Rabi-coupled bosons on the triangular lattice at filling 1

Each site of the infinite triangular lattice holds any number of bosons a and b, with n = n_a + n_b. A site has 6 neighbours.
H = −Σ_⟨ij⟩ K_ij + Σ u_i, with K_ij = a_i†a_j + b_i†b_j + h.c. and u = 8n_a(n_a − 1) + 8n_b(n_b − 1) + 8n_a n_b − 6(a†b + b†a).
Bound e, the lowest energy per site at mean density ⟨n⟩ = 1.

Bounds and percentage ranges are rounded outwards (lower ends down, upper ends up). Gaps and other percentages come from the printed numbers.

Anderson's bound writes H as a sum of overlapping cluster Hamiltonians h, each at least its lowest level. A chemical potential handles the density: replacing u by v = u + 2n shifts e by 2. Each h conserves N = Σ n, so small N can be diagonalized (levels at or near the minimum are rounded down, to certified floors). For the tail of large N, h is bounded by a sum of one-site floors, since ±K_ij ≤ n_i + n_j, and minimizing over the composition, with a†b + b†a ≤ n, gives u ≥ 6n² − 14n.
A bond has h = −K₁₂ + (1/6)(v₁ + v₂). On |b, b⟩, |a, b⟩, |a, a⟩, |b², 0⟩, |ab, 0⟩, |a², 0⟩ (symmetrized) it is [2/3, −√2, 0, −2, 0, 0; −√2, 2/3, −√2, 0, −2, 0; 0, −√2, 2/3, 0, 0, −2; −2, 0, 0, 10/3, −√2, 0; 0, −2, 0, −√2, 2, −√2; 0, 0, −2, 0, −√2, 10/3]. For N = 0…4 the lowest levels are 0, −1.667, −2.5886, −2.548, −1.582. For whole n the floor is n² − 3n ≥ 2n − 6 on each end, so h ≥ 2N − 12, which is at least −2 from N = 5 on. So e ≥ −2 + 3 × (−2.5886) ≥ −9.766.

Trial states bound e from above. The best Gutzwiller product of one-site states that was found has probabilities P(0), P(1), … ≈ 0.201, 0.610, 0.177, 0.012, <0.001, … with |⟨a⟩| = 0.63 and |⟨b⟩| = 0.63. From its unrounded amplitudes, on-site energy −3.548 and hopping −4.801 give e ≤ −8.349. Products of clusters of 2 sites, holding 1/6 of the bonds, give −8.364. Those of 3 sites, holding 1/3 of the bonds, give −8.382.

In the table, a cluster's bonds first have equal weights within a class, each with its share of its ends. Then each u, n and bond gets its own weight. The chemical potential is optimized for every entry. Sectors up to the listed N are certified one by one, on symmetric states, which hold the lowest level by Perron–Frobenius. Gaps from the reweighted bounds to −8.382 are relative to T = 4.81, the size of the hopping energy in the cluster product.
clusters | sites | N ≤ | states in the largest sector | e ≥ (equal) | e ≥ (reweighted) | gap | seconds
bonds | 2 | 18 | 670 | −9.766 | −9.766 | 29% | 0.2
pairs of adjacent bonds | 3 | 8 | 671 | −9.279 | −9.242 | 18% | 0.3
triangles | 3 | 8 | 242 | −9.240 | −9.240 | 18% | 0.1
two triangles on one bond | 4 | 10 | 5408 | −9.013 | −8.998 | 13% | 0.8

Once averaged over the lattice's symmetries, a state has the same ⟨n⟩, ⟨u⟩ and ⟨K⟩ throughout each class, and reweighting exploits that. The optimum of the equally weighted two triangles on one bond has these uncertified averages:
part | averages | its best share of the class's u or K
α: 2 sites of degree 2 | ⟨n⟩ = 1.00, ⟨u⟩ = −4.08 | 0.25
β: 2 sites of degree 3 | ⟨n⟩ = 1.00, ⟨u⟩ = −3.89 | 0.75
4 bonds α–β | ⟨K⟩ = 1.68 | 0.67
1 bond β–β | ⟨K⟩ = 1.69 | 0.33
After reweighting, ⟨u⟩ = −3.94 on sites and ⟨K⟩ = 1.69 on bonds. Leaving the weights of n, of u or of the bonds unoptimized gives −9.000, −9.013 or −9.007. With all weights free, also making equivalent sites agree on every P(n) up to n = 4 adds nothing visible. At the reweighted optimum (−8.998) the 4-site cluster has N = 4, and P(n) ≈ 0.174, 0.659, 0.161, 0.006, <0.001, … on a site of degree 3, against 0.200, 0.613, 0.176, 0.011, <0.001, … in the cluster product. Thus −8.998 ≤ e ≤ −8.382, and the Gutzwiller bound is too high by 0.68% to 14% of T.

With the hopping scaled by s, using reweighted two triangles on one bond:
s | e ≥ | Gutzwiller e ≤
1/4 | −6.168 | −6.000
1/2 | −6.787 | −6.293
3/4 | −7.793 | −7.211
5/4 | −10.300 | −9.591
3/2 | −11.655 | −10.894
2 | −14.454 | −13.607
As e is concave in s, the true hopping energy at s = 1 is at least (−14.454 + 8.382)/1 = −6.072 and at most (−8.382 + 6.787)/0.5 = −3.19.